Young-diagram inequalities for an SU(3) strip with three sites and seven squares per cell

For each n ∈ ℤ, the sites aₙ, bₙ and cₙ have three states (colours), P swaps two sites, and

H = Σₙ [P(aₙ, bₙ) + P(bₙ, cₙ₊₁) + 2 [P(aₙ, cₙ) + P(aₙ, aₙ₊₁) + P(cₙ, cₙ₊₁) + P(cₙ, aₙ₊₂)]].

Bound the ground-state energy per cell, e, in exact rationals.

Bounds and percentage ranges are rounded outwards (lower ends down, upper ends up), but values after ≈ are rounded to the nearest. The gap and percentages come from the printed bounds.

Averaged over n, let x = ⟨P(aₙ, bₙ) + P(bₙ, cₙ₊₁)⟩/2, y = ⟨P(aₙ, cₙ)⟩, z = ⟨P(aₙ, aₙ₊₁) + P(cₙ, cₙ₊₁)⟩/2 and u = ⟨P(cₙ, aₙ₊₂)⟩, so that e = 2x + 2y + 4z + 2u. A block here is two groups of sites, with one coupling inside each and one between them. The sum P(A) of all swaps in a group equals Σ(column − row) over the boxes of its Young diagram, which has at most three rows and is written by row lengths. The swaps across are P(A; B) = P(A ∪ B) − P(A) − P(B), and α⊗β → γ gives the diagrams of A, B and A ∪ B. A block's lowest level, averaged over its images under the lattice's symmetries, is a linear inequality on the means, and a linear program combines these.

Single bonds give x ≥ −1, y ≥ −1, z ≥ −1 and u ≥ −1, so e ≥ −2 − 2 − 4 − 2 = −10. Such blocks of three gain nothing in x, y, z and u alone.

Blocks of four sites:
- P(a₁, c₂; b₁, c₁) is least for [11]⊗[2] → [211], at −2 + 1 − 1 = −2, tied with [2]⊗[11] → [211] and [2]⊗[2] → [22], so 2x + y + z ≥ −2 (the last optimum had −4).
- P(a₁, c₂; c₁, a₂) is least for [11]⊗[2] → [211], at −2 + 1 − 1 = −2, tied with [2]⊗[11] → [211] and [2]⊗[2] → [22], so y + z ≥ −1 (was −2).
- P(c₁, a₄; c₂, a₃) is least for [11]⊗[2] → [211], at −2 + 1 − 1 = −2, tied with [2]⊗[11] → [211] and [2]⊗[2] → [22], so z + u ≥ −1 (was −2).
Then e = (2x + y + z) + (y + z) + 2(z + u) ≥ −2 − 1 − 2 = −5. An optimal point is x = −1/2, y = −3/4, z = −1/4, u = −3/4. Such blocks of five gain nothing in x, y, z and u alone.

Blocks of six sites:
- P(c₁, a₂, b₃, c₃, a₄; a₃) is least for [32]⊗[1] → [321], at 0 − 2 = −2, tied with [41]⊗[1] → [411], so x + y + 2z + u ≥ −2 (was −5/2).
Then e = 2(x + y + 2z + u) ≥ −4. An optimal point is x = 0, y = 0, z = −1, u = 0.

All two-group blocks of up to six among nine consecutive sites (ordered a₁, b₁, c₁, a₂, …), with 17 unknowns, stay at −4.

From above, take products of antisymmetrized blocks. A swap is −1 inside one, and between blocks its mean is the chance of equal colours. Periods of 1, 2, 3 and 4 cells were searched.
- Single sites, repeated every two cells: give colour 1 to a₁, b₂, c₂ and colour 2 to b₁, c₁, a₂. Then x = 0, y = 0, z = 0 and u = 0, so e ≤ 0.
- Pairs, repeated every three cells: antisymmetrize c₁a₃ in colours {1, 2}, c₂a₄ in colours {1, 3} and c₃a₅ in colours {2, 3}; give colour 1 to b₂, colour 2 to b₁ and colour 3 to b₃. Then x = 0, y = 1/4, z = 1/4 and u = −1, so e ≤ −1/2 = −0.5.
- Up to three sites, repeated every cell: antisymmetrize a₁b₁c₁ in a singlet. Then x = (−1 + 1/3)/2 = −1/3, y = −1, z = 1/3 and u = 1/3, so e ≤ −2/3 ≈ −0.6667.

Numerically, weighted clusters of 9 sites certify e ≥ −3.881 (0.8 s for the best cluster tried), and a matrix-product state of bond dimension 32 certifies e ≤ −2.840 (4 s). The gap between the rational bounds −4 and −2/3 is 3.33, about 54% of the best upper bound's depth below the infinite-temperature energy of 10/3. By the numerical bounds, the rational lower bound's own error is 3 to 35% of that gap.

The matrix-product state has x = −0.230, y = −0.238, z = −0.281 and u = −0.391 (uncertified).

With coupling J on the y, z and u bonds, e = 2x + Jy + 2Jz + Ju. The inequalities above give:

J | optimal x, y, z, u | e ≥
0 to 2 | −1, 0, 0, −1 | −2 − J
2 to 4 | 0, 0, −1, 0 | −2J